Two-electron density-matrix bounds for ammonia oxide (H₃NO), (6e, 6o)

The model geometry is C3v, with these bond lengths in Å: N–O 1.31; each N–H 1.05. Angle: H1–N–H2 103°. H is the Coulomb Hamiltonian of 6 electrons in the 6 natural orbitals of a ¹A′ CASSCF/cc-pVDZ solution, with 6 inner orbitals (5 a′, 1 a″) kept full. This finite model is defined by its integrals in double precision, and its lower bounds say nothing about the continuum.

Orbitals (Cs labels; main atomic weights):
1 (a′): σ(N–H); H 1s 37%, N 2s 32%, N 2p 29%
2 (a′): σ(N–H1); N 2p 60%, H1 1s 26%
3 (a″): σ(N–H2, N–H3); N 2p 60%, H2/H3 1s 39%
4 (a′): σ*(N–H1); H1 1s 38%, N 2p 33%
5 (a″): σ*(N–H2, N–H3); H2/H3 1s 57%, N 2p 33%
6 (a′): σ*(N–H); H 1s 55%, N 2s 24%

The determinant Φ with occupations |222000⟩ lies at −130.9455 hartree. E is H's lowest singlet eigenvalue, in millihartree (mEh) from there, and −E will be called the correlation energy. How closely does each positivity condition bound E, and what does it forbid?

Energy bounds are rounded outwards (lower ones down, upper ones up). The gaps and percentages that follow come from the printed numbers, and are rounded down where marked ≥.

⟨H⟩ is linear in the one- and two-electron density matrices (the moments), so its minimum under conditions that every state obeys is a lower bound, here certified in interval arithmetic. The minimizing moments are called the optimum. With annihilators a, occupations n = a†a and their total N, ⟨B†B⟩ ≥ 0 for any linear combination B of monomials aa (D), a†a† (Q) or a†a (G). For aaa (T1) or a†aa (T2), the three-electron terms cancel in ⟨B†B + BB†⟩ ≥ 0. The moments are spin-invariant, and obey the sum rules ⟨X(N − 6)⟩ = ⟨XS_z⟩ = 0 for X = 1 or a†a. So the 6 electrons form 6 singlet and 9 triplet pairs, as do the 6 holes. The 204 distinct moments fill blocks of these sizes.
operators | A′ | A″
D, Q, spin 0 | 13 | 8
D, Q, spin 1 | 7 | 8
G, spin 0 | 20 | 16
G, spin 1 | 20 | 16
T1, spin 1/2 | 36 | 34
T1, spin 3/2 | 8 | 12
T2, spin 1/2 | 112 | 104
T2, spin 3/2 | 44 | 46

H couples Φ by V = 189 mEh to a function with occupations |112101⟩ that lies Δ = 2405 above it, so those two alone reach about Δ/2 − √(V² + Δ²/4) = −15. Full CI (95 ¹A′ functions) gives a state Ψ with the leading weights |222000⟩ 0.966, |112101⟩ 0.0057, |121011⟩ 0.0057, |202200⟩ 0.0053, |220020⟩ 0.0053, |211110⟩ 0.0050 and occupations 1.981, 1.975, 1.975, 0.024, 0.024, 0.022. Ψ proves E ≤ −77.7459 and is numerically exact, so a lower bound's gap to that is its own slack. Among cheaper upper bounds, CISD (31 functions) gives −75.4, CISDT (64 functions) gives −75.6 and CISDTQ (89 functions) gives −77.723.

In the ladder, Pauli caps each spin orbital at one electron. An eigenvalue is the least value of a condition's mean square over B with coefficients of norm 1, and the last column has those below −10⁻⁵ of the next two conditions, at each optimum.
conditions | E ≥ | gap | gap over −E | seconds | eigenvalues
D | −1604 | 1526.2541 | 1963% | 0.06 | Q −1.3, G −3.2
D+Pauli | −1152 | 1074.2541 | 1382% | 0.07 | Q −0.94, G −2.4
DQ | −347 | 269.2541 | 346% | 0.09 | G −0.71, T1 −0.14
DG | −84.38 | 6.6341 | 8.5% | 0.1 | Q −0.020, T1 −0.014
DQG | −81.97 | 4.2241 | 5.4% | 0.2 | T1 −0.0030, T2 −0.0041
DQG+T1 | −78.780 | 1.0341 | 1.3% | 0.3 | T2 −0.00073
DQG+T2 | −77.9015 | 0.1556 | 0.20% | 1 | –
DQG+T1+T2 | −77.9013 | 0.1554 | 0.20% | 1.1 | –

D alone lets orbital 1 [σ(N–H)] hold 2.89 electrons, and Pauli closes 30% of the D gap.

The D+Pauli optimum violates Q, for example on orbitals 1 [σ(N–H)] and 2 [σ(N–H1)]. Take B₁ = a†₁↑a†₁↓ and B₂ = a†₂↑a†₂↓.
rounded mean of | Ψ | D+Pauli
B₁†B₁ = (1−n₁↑)(1−n₁↓) = 1 − n₁↑ − n₁↓ + n₁↑n₁↓ | 0.003 | 0.948
B₂†B₂ = (1−n₂↑)(1−n₂↓) = 1 − n₂↑ − n₂↓ + n₂↑n₂↓ | 0.007 | 0.908
B₁†B₂ = a₁↓a₁↑a†₂↑a†₂↓ = a†₂↑a†₂↓a₁↓a₁↑ | 0.003 | −1.800
In the last column the cross term's size exceeds the Cauchy–Schwarz limit √(0.948×0.908) = 0.928. For B = B₁ + B₂, ⟨B†B⟩ = 0.948 + 0.908 − 2×1.800 = −1.744, against 0.016 in Ψ. In all, Q closes 75% of the D+Pauli gap. Imposing this 2×2 block alone gives E ≥ −1084, or 8.4% of the gain from Q. All of Q on these 2 orbitals gives E ≥ −968, or 23% of that gain.

The DQ optimum violates G, for example on orbitals 1 [σ(N–H)], 2 [σ(N–H1)], 4 [σ*(N–H1)] and 6 [σ*(N–H)]. Take B₁ = a†₆↓a₁↓, B₂ = a†₄↑a₂↑ and B₃ = a†₁↑a₆↑.
rounded mean of | Ψ | DQ
B₁†B₁ = n₁↓(1−n₆↓) = n₁↓ − n₁↓n₆↓ | 0.987 | 0.946
B₂†B₂ = n₂↑(1−n₄↑) = n₂↑ − n₂↑n₄↑ | 0.985 | 0.946
B₃†B₃ = (1−n₁↑)n₆↑ = n₆↑ − n₁↑n₆↑ | 0.007 | 0.054
B₁†B₂ = a†₁↓a₆↓a†₄↑a₂↑ = −a†₁↓a†₄↑a₆↓a₂↑ | −0.004 | 0.000
B₁†B₃ = a†₁↓a₆↓a†₁↑a₆↑ = a†₁↑a†₁↓a₆↓a₆↑ | −0.052 | −0.241
B₂†B₃ = a†₂↑a₄↑a†₁↑a₆↑ = −a†₁↑a†₂↑a₆↑a₄↑ | 0.017 | 0.225
For B = B₁ − B₂ + 3B₃, the last column gives ⟨B†B⟩ = 0.946 + 0.946 + 9×0.054 − 2×0.000 − 6×0.241 − 6×0.225 = −0.418, against 1.629 in Ψ. In all, G closes 98% of the DQ gap. Imposing this 3×3 block alone gives E ≥ −320, or 10% of the gain from G. All of G on these 4 orbitals gives E ≥ −247.0, or 38% of that gain.

The DG optimum violates Q, for example on orbitals 1 [σ(N–H)] and 6 [σ*(N–H)]. Take B₁ = a†₆↑a†₆↓ and B₂ = a†₁↑a†₁↓.
rounded mean of | Ψ | DG
B₁†B₁ = (1−n₆↑)(1−n₆↓) = 1 − n₆↑ − n₆↓ + n₆↑n₆↓ | 0.983 | 0.985
B₂†B₂ = (1−n₁↑)(1−n₁↓) = 1 − n₁↑ − n₁↓ + n₁↑n₁↓ | 0.003 | 0.001
B₁†B₂ = a₆↓a₆↑a†₁↑a†₁↓ = a†₁↑a†₁↓a₆↓a₆↑ | −0.052 | −0.068
In the last column the cross term's size exceeds the Cauchy–Schwarz limit √(0.985×0.001) = 0.031. For B = B₁ + 10B₂, ⟨B†B⟩ = 0.985 + 100×0.001 − 20×0.068 = −0.275, against 0.243 in Ψ. In all, Q closes 36% of the DG gap. Imposing this 2×2 block alone gives E ≥ −84.18, or 8.3% of the gain from Q. All of Q on these 2 orbitals gives E ≥ −84.18, or 8.3% of that gain.

The DQG optimum violates T1, for example on orbitals 1 [σ(N–H)], 4 [σ*(N–H1)] and 6 [σ*(N–H)]. Take B₁ = a₄↓a₄↑a₁↑ and B₂ = a₆↓a₆↑a₁↑ (braces are anticommutators).
rounded mean of | Ψ | DQG
{B₁†, B₁} = n₁↑n₄↑n₄↓ + (1−n₁↑)(1−n₄↑)(1−n₄↓) = 1 − n₁↑ − n₄↑ − n₄↓ + n₁↑n₄↑ + n₁↑n₄↓ + n₄↑n₄↓ | 0.0114 | 0.0122
{B₂†, B₂} = n₁↑n₆↑n₆↓ + (1−n₁↑)(1−n₆↑)(1−n₆↓) | 0.0024 | −0.0003
{B₁†, B₂} = [n₁↑ + (1−n₁↑)]a†₄↑a†₄↓a₆↓a₆↑ = a†₄↑a†₄↓a₆↓a₆↑ | 0.0033 | 0.0035
The last column's −0.0003 for B₂ is already impossible, and the cross term makes it worse. For B = B₁ − 3B₂, ⟨B†B + BB†⟩ = 0.0122 − 9×0.0003 − 6×0.0035 = −0.0115, against 0.0132 in Ψ. In all, T1 closes 76% of the DQG gap. Imposing this 2×2 block alone gives E ≥ −81.95, or 0.6% of the gain from T1. All of T1 on these 3 orbitals gives E ≥ −81.95, or 0.6% of that gain.

The DQG optimum violates T2, for example on orbitals 1 [σ(N–H)], 4 [σ*(N–H1)] and 6 [σ*(N–H)]. Take B₁ = a†₆↓a₄↑a₁↑ and B₂ = a†₄↓a₆↑a₁↑.
rounded mean of | Ψ | DQG
{B₁†, B₁} = n₁↑n₄↑(1−n₆↓) + (1−n₁↑)(1−n₄↑)n₆↓ = n₆↓ + n₁↑n₄↑ − n₁↑n₆↓ − n₄↑n₆↓ | 0.0115 | 0.0122
{B₂†, B₂} = n₁↑(1−n₄↓)n₆↑ + (1−n₁↑)n₄↓(1−n₆↑) | 0.0030 | 0.0002
{B₁†, B₂} = −[n₁↑ + (1−n₁↑)]a†₄↑a†₄↓a₆↓a₆↑ = −a†₄↑a†₄↓a₆↓a₆↑ | −0.0033 | −0.0035
In the last column the cross term's size exceeds the Cauchy–Schwarz limit √(0.0122×0.0002) = 0.0016. For B = B₁ + 3B₂, ⟨B†B + BB†⟩ = 0.0122 + 9×0.0002 − 6×0.0035 = −0.0070, against 0.0187 in Ψ. In all, T2 closes 96% of the DQG gap. Imposing this 2×2 block alone gains next to nothing. All of T2 on these 3 orbitals gives E ≥ −81.93, or 1.0% of the gain from T2.

The DQG+T1 optimum violates T2, for example on orbitals 1 [σ(N–H)], 2 [σ(N–H1)], 3 [σ(N–H2, N–H3)], 4 [σ*(N–H1)], 5 [σ*(N–H2, N–H3)] and 6 [σ*(N–H)]. Take B₁ = a†₃↓a₅↑a₂↑, B₂ = a†₁↓a₆↑a₂↑, B₃ = a†₅↓a₅↑a₄↑ and B₄ = a†₆↓a₆↑a₄↑, with {B₁†, B₄} = {B₂†, B₃} = 0.
rounded mean of | Ψ | DQG+T1
{B₁†, B₁} = n₂↑(1−n₃↓)n₅↑ + (1−n₂↑)n₃↓(1−n₅↑) = n₃↓ − n₂↑n₃↓ + n₂↑n₅↑ − n₃↓n₅↑ | 0.01555 | 0.01601
{B₂†, B₂} = (1−n₁↓)n₂↑n₆↑ + n₁↓(1−n₂↑)(1−n₆↑) | 0.01175 | 0.01212
{B₃†, B₃} = n₄↑n₅↑(1−n₅↓) + (1−n₄↑)(1−n₅↑)n₅↓ | 0.00416 | 0.00403
{B₄†, B₄} = n₄↑n₆↑(1−n₆↓) + (1−n₄↑)(1−n₆↑)n₆↓ | 0.00382 | 0.00342
{B₁†, B₂} = −[n₂↑ + (1−n₂↑)]a†₁↓a†₅↑a₆↑a₃↓ = −a†₁↓a†₅↑a₆↑a₃↓ | 0.00383 | 0.00386
{B₁†, B₃} = [n₅↑ + (1−n₅↑)]a†₂↑a†₅↓a₄↑a₃↓ = a†₂↑a†₅↓a₄↑a₃↓ | 0.00461 | 0.00473
{B₂†, B₄} = [n₆↑ + (1−n₆↑)]a†₂↑a†₆↓a₄↑a₁↓ = a†₂↑a†₆↓a₄↑a₁↓ | 0.00375 | 0.00406
{B₃†, B₄} = [n₄↑ + (1−n₄↑)]a†₅↑a†₆↓a₆↑a₅↓ = a†₅↑a†₆↓a₆↑a₅↓ | −0.00266 | −0.00276
For B = B₁ + B₂ − 4B₃ − 4B₄, the last column gives ⟨B†B + BB†⟩ = 0.01601 + 0.01212 + 16×0.00403 + 16×0.00342 + 2×0.00386 − 8×0.00473 − 8×0.00406 − 32×0.00276 = −0.00359, against 0.01064 in Ψ. In all, T2 closes 85% of the DQG+T1 gap. Imposing this 4×4 block alone gives E ≥ −78.765, or 1.7% of the gain from T2.

The optima's moments, here and above, are uncertified. In this selection, n with no arrow counts both spins, and S is an orbital's spin.
rounded mean of | Ψ | DQG+T1+T2 | DQG+T1 | DQG | DQ
n₁ | 1.981 | 1.981 | 1.981 | 1.979 | 1.893
n₂, n₃ | 1.975 | 1.974 | 1.973 | 1.973 | 1.892
n₄, n₅ | 0.024 | 0.024 | 0.025 | 0.027 | 0.108
n₆ | 0.022 | 0.022 | 0.022 | 0.022 | 0.107
a†₄↑a†₄↓a₂↓a₂↑ | −0.073 | −0.074 | −0.075 | −0.078 | −0.236
a†₆↑a†₆↓a₁↓a₁↑ | −0.052 | −0.052 | −0.052 | −0.057 | −0.241
a†₆↑a†₆↓a₂↓a₂↑ | −0.028 | −0.028 | −0.028 | −0.022 | 0.010
S₂·S₄ | −0.005 | −0.005 | −0.005 | −0.004 | −0.001
S₁·S₆ | −0.004 | −0.004 | −0.005 | −0.003 | 0.000

So −77.9013 ≤ E ≤ −77.7459. CISD provably holds at least 75.4/81.97 ≥ 91.9% of the correlation energy by DQG, and 75.4/77.9013 ≥ 96.7% by DQG+T1+T2.